A particle in a polyiamond of 28 triangles

·· ·· ▲A ·· ▲B ▼C ·· ·· ·· ··
·· ▲D ▼E ▲F ▼G ▲H ▼I ▲J ·· ··
·· ▼K ▲L ▼M ▲N ▼O ▲P ▼Q ▲R ▼S
▼T ▲U ▼V ▲W ▼X ▲Y ▼Z ▲a ·· ··
·· ▼b ·· ·· ·· ·· ·· ·· ·· ··

These equilateral triangles of side 1 are joined along their common edges. Bound the lowest eigenvalue λ₁ of the continuum −∇² with hard walls. Then enclose the next levels.

Bounds are rounded outwards (lower ones down, upper ones up), and the tabulated levels μ are rounded down. Gaps and ratios come from the printed bounds.

The area is 7√3, so Faber–Krahn gives λ₁ ≥ 1.498. Along the three lattice directions, chord lengths ℓ are at most (5, 5, 4) in M; (5, 4, 4) in F and G; (5, 5, 3) in L. Each chord costs at least π²/ℓ², |∇ψ|² is 2/3 of the three squared derivatives' sum, and no triangle, listed or not, has a smaller Σ1/ℓ² than the first, so λ₁ ≥ (2π²/3)(1/25 + 1/25 + 1/16) ≥ 0.9376.

Crouzeix–Raviart functions are linear on each triangle and match only at edge midpoints. Their lowest level μ obeys μu = 16u − 4s, where s sums u over the other edges of an edge's two triangles. By Collatz–Wielandt, the largest s/u for any positive u on the 32 inner edges bounds μ from below:

edge | u | s | s/u ≤
AE | 22 | 26 + 52 = 78 | 3.546
BC | 11 | 38 | 3.455
BG | 38 | 11 + 63 + 61 = 135 | 3.553
DE | 26 | 22 + 18 + 52 = 92 | 3.539
DK | 18 | 26 + 37 = 63 | 3.500
EF | 52 | 22 + 26 + 63 + 74 = 185 | 3.558
FG | 63 | 38 + 52 + 74 + 61 = 225 | 3.572
FM | 74 | 52 + 63 + 67 + 82 = 264 | 3.568
GH | 61 | 38 + 63 + 43 + 72 = 216 | 3.541
HI | 43 | 61 + 72 + 20 = 153 | 3.559
HO | 72 | 61 + 43 + 82 + 70 = 256 | 3.556
IJ | 20 | 43 + 26 = 69 | 3.450
JQ | 26 | 20 + 47 + 23 = 90 | 3.462
KL | 37 | 18 + 67 + 46 = 131 | 3.541
LM | 67 | 74 + 37 + 46 + 82 = 239 | 3.568
LV | 46 | 37 + 67 + 28 + 32 = 164 | 3.566
MN | 82 | 74 + 67 + 82 + 68 = 291 | 3.549
NO | 82 | 72 + 82 + 68 + 70 = 292 | 3.561
NX | 68 | 82 + 82 + 39 + 39 = 242 | 3.559
OP | 70 | 72 + 82 + 47 + 48 = 249 | 3.558
PQ | 47 | 26 + 70 + 48 + 23 = 167 | 3.554
PZ | 48 | 70 + 47 + 31 + 23 = 171 | 3.563
QR | 23 | 26 + 47 + 7 = 80 | 3.479
RS | 7 | 23 | 3.286
TU | 11 | 28 + 11 = 39 | 3.546
UV | 28 | 46 + 11 + 11 + 32 = 100 | 3.572
Ub | 11 | 11 + 28 = 39 | 3.546
VW | 32 | 46 + 28 + 39 = 113 | 3.532
WX | 39 | 68 + 32 + 39 = 139 | 3.565
XY | 39 | 68 + 39 + 31 = 138 | 3.539
YZ | 31 | 48 + 39 + 23 = 110 | 3.549
Za | 23 | 48 + 31 = 79 | 3.435

So μ ≥ 16 − 4×25/7 = 12/7, from FG and UV. Liu's bound 1/λ₁ ≤ 1/μ + (0.1893h)² allows for what such functions miss on triangles of side h. With h = 1 it gives λ₁ ≥ 1.615. From above, take a continuous piecewise linear ψ with these values on the lattice with h = 1/2, where dots lie on the wall:

             ·       ·   ·   ·
           ·   ·   ·   1   ·
         ·   3   ·   4   ·   ·   ·
       ·   5   9  11  11   8   5   ·
     ·   5  11  16  18  16  11   5   ·   ·   ·
       ·   8  15  19  19  15   8   3   1   ·
 ·   ·   ·   9  15  16  15   9   ·   ·   ·
   ·   1   3   7   9   9   7   3   ·
     ·   1   ·   ·   ·   ·   ·   ·   ·
       ·   ·
         ·

With Σψ² = 4049 and Σψψ′ = 10499 over neighbouring pairs, λ₁ ≤ 32(12147 − 10499)/(12147 + 10499) ≤ 2.329. On finer meshes, the same two methods give:

h | edges | μ | lower | upper | gap/upper | time
1/2 | 148 | 1.9789 | 1.944 | 2.319 | 16% | 10 ms
1/4 | 632 | 2.061 | 2.051 | 2.192 | 6.4% | 20 ms
1/8 | 2608 | 2.095 | 2.092 | 2.148 | 2.6% | 60 ms
1/16 | 10592 | 2.109 | 2.108 | 2.131 | 1.1% | 1.0 s (also bounding λ₂ to λ₉)

The finest mesh also proves λ₂ ≥ ρ = 4.49. For a normalized trial state u of energy Λ < ρ and a field σ with div σ = −Λu, let η² = ∫|σ − ∇u|². Lehmann–Goerisch gives 1/λ₁ ≤ 1/Λ + ρη²/(Λ²(ρ − Λ)).

degree | triangles | η² | lower | upper Λ | gap/upper | time
2 | 112 | 0.0411 | 2.072 | 2.149 | 3.6% | 20 ms
4 | 112 | 0.011 | 2.106 | 2.127 | 0.99% | 20 ms
2 | 240, graded | 0.00562 | 2.113 | 2.1246 | 0.55% | 20 ms
4 | 368, graded | 5.04×10⁻⁵ | 2.119569 | 2.119665 | 0.0045% | 70 ms

With λ₆ ≥ 11 and five trial states of degree 4, the matrix form of the same bound gives:

level | Liu, h = 1/16 | lower | upper | upper over λ₁'s
2 | 4.496 | 4.51916 | 4.51951 | 2.13
3 | 5.936 | 5.97280 | 5.97349 | 2.82
4 | 8.002 | 8.0445 | 8.0458 | 3.80
5 | 8.498 | 8.5419 | 8.5434 | 4.03